Does a four-body molecule of mass ratio 4/3 lie below its two atoms?

In the 3D continuum and in atomic units, two particles of mass 4/3 and charge 1 and two of mass 1 and charge −1 interact by Coulomb forces alone. No exchange symmetry is imposed. Bound E, the bottom of the spectrum at zero total momentum.

Final and intermediate bounds are rounded outwards (lower ones down, upper ones up), with their coefficients rounded in the safe direction. Percentages come from the printed bounds, and any after "at least" is rounded down.

1. Hylleraas and Ore's state. Call the positive particles 3 and 4, a distance R apart. Take ψ = φ + χ, with φ = exp(−(7r₁₃ + r₁₄ + 7r₂₄ + r₂₃)/2) and χ the same with 1 and 2 swapped. ψ is also unchanged by swapping 3 with 4, or (1, 2) with (3, 4). So the two repulsions, the four attractions and the four ⟨p²⟩ are each equal, and χ² counts as φ². At fixed R the integrals over 1 and 2 factor into convolutions, here divided by 4π.
For φ², in units of 1/13824, e^(−7r) with e^(−r) gives f = −(7/R − 84)e^(−R) + (7/R + 12)e^(−7R). A factor 1/r on the first gives g = −(12/R − 288)e^(−R) + (12/R)e^(−7R) and one on the second gives h = (84/R)e^(−R) − (84/R + 288)e^(−7R).
The norm is ∫f²R² ≈ 1510.337, each repulsion is ∫f²R = 131931/98 + 49·ln(16/7) ≈ 1386.742, and the attractions are ∫fgR² = 527067/98 and ∫fhR² = 960093/686. By parts, each p² gives (7∫fgR² + ∫fhR²)/2 = 6696594/343.
For φχ, in units of 1/768, e^(−4r) with e^(−4r) gives f = (3 + 12R + 16R²)e^(−4R). A factor 1/r on the first gives g = (12 + 48R)e^(−4R).
The norm is ∫f²R² = 297/512, each repulsion is ∫f²R = 75/64, and the attractions are ∫fgR² = 189/128. With θ the angle at 1, ∇₁φ·∇₁χ = (7/2 + (25/2)·cos θ)φχ, and by parts 1 + cos θ averages like 1/(2r₁₃). So each p² gives (25/4)∫fgR² − 9∫f²R² = 513/128.
Adding them with the weights 1 and (18)², the squared ratio of their units, ⟨pᵢ²⟩ ≤ 12.2607 for all four, and the four attractions less the two repulsions are at least 7.02847. As Σ 1/(2mᵢ) = 7/4, the best dilation gives E ≤ −7.02847²/(4·(7/4)·12.2607) ≤ −0.5755.

2. Equal shares. Drop the repulsions, and let each particle split its kinetic energy equally among its attractive pairs. Each of the 4 pairs is a hydrogen atom, ak² − 1/r ≥ −1/(4a), where k is conjugate to r and a = 3/16 + 1/4 = 7/16. So E ≥ −4/(4·(7/16)) = −16/7 ≥ −2.2858.

3. Tuned shares. Write the momenta as Q/2 + uᵢ for the positive particles and −Q/2 + vⱼ for the negative ones, where Σ uᵢ = Σ vⱼ = 0. Let S = Σ uᵢ² and S′ = Σ vⱼ². The commutators of rᵢⱼ with uᵢ, −vⱼ and Q are 1/2, 1/2 and 1 times the canonical one. The kinetic energy is 3S/8 + S′/2 + 7Q²/16. Since (1/2)·0.543 + (1/2)·0.627 + 0.415 = 1, k = 0.543uᵢ − 0.627vⱼ + 0.415Q is conjugate to rᵢⱼ, and Σ k² ≤ 0.58970S + 0.78626S′ + 0.6889Q². With a = 0.635, aΣ k² is at most the kinetic energy, term by term, so E ≥ −4/(4·0.635) = −200/127 ≥ −1.5749.

4. Onsager's argument. Split 1/r = w + s with s = δ/(e^(δr) − 1). At wavenumber cδ, w's Fourier transform is proportional to 1/c² − Σ 2n/(n² + c²)², which is positive (Mathieu). So Σ qᵢqⱼw ≥ 0 with i = j included, and w(0) = δ/2. The w terms of all pairs are at least −(2 + 2)δ/4. Of the s terms keep only the attractions, with the last step's a and Hulthén's ak² − s ≥ −(1 − aδ)²/(4a):
E ≥ −4(1 − 0.635δ)²/(4·0.635) − δ ≥ −1.5749 + δ − 0.635δ². At δ = 0.79, E ≥ −1.1813.

Result: −1.1813 ≤ E ≤ −0.5755. Relative to the binding of two separate atoms, 4/7, the gaps are 299% (equal shares), 175% (tuned shares) and 106% (Onsager). Two separate atoms of reduced mass 4/7 have the energy −4/7. The trial state is at least 0.71% lower, so the system can't split that way (an ion and a free particle aren't examined). Both energies scale with the reduced mass, so that holds at every mass ratio.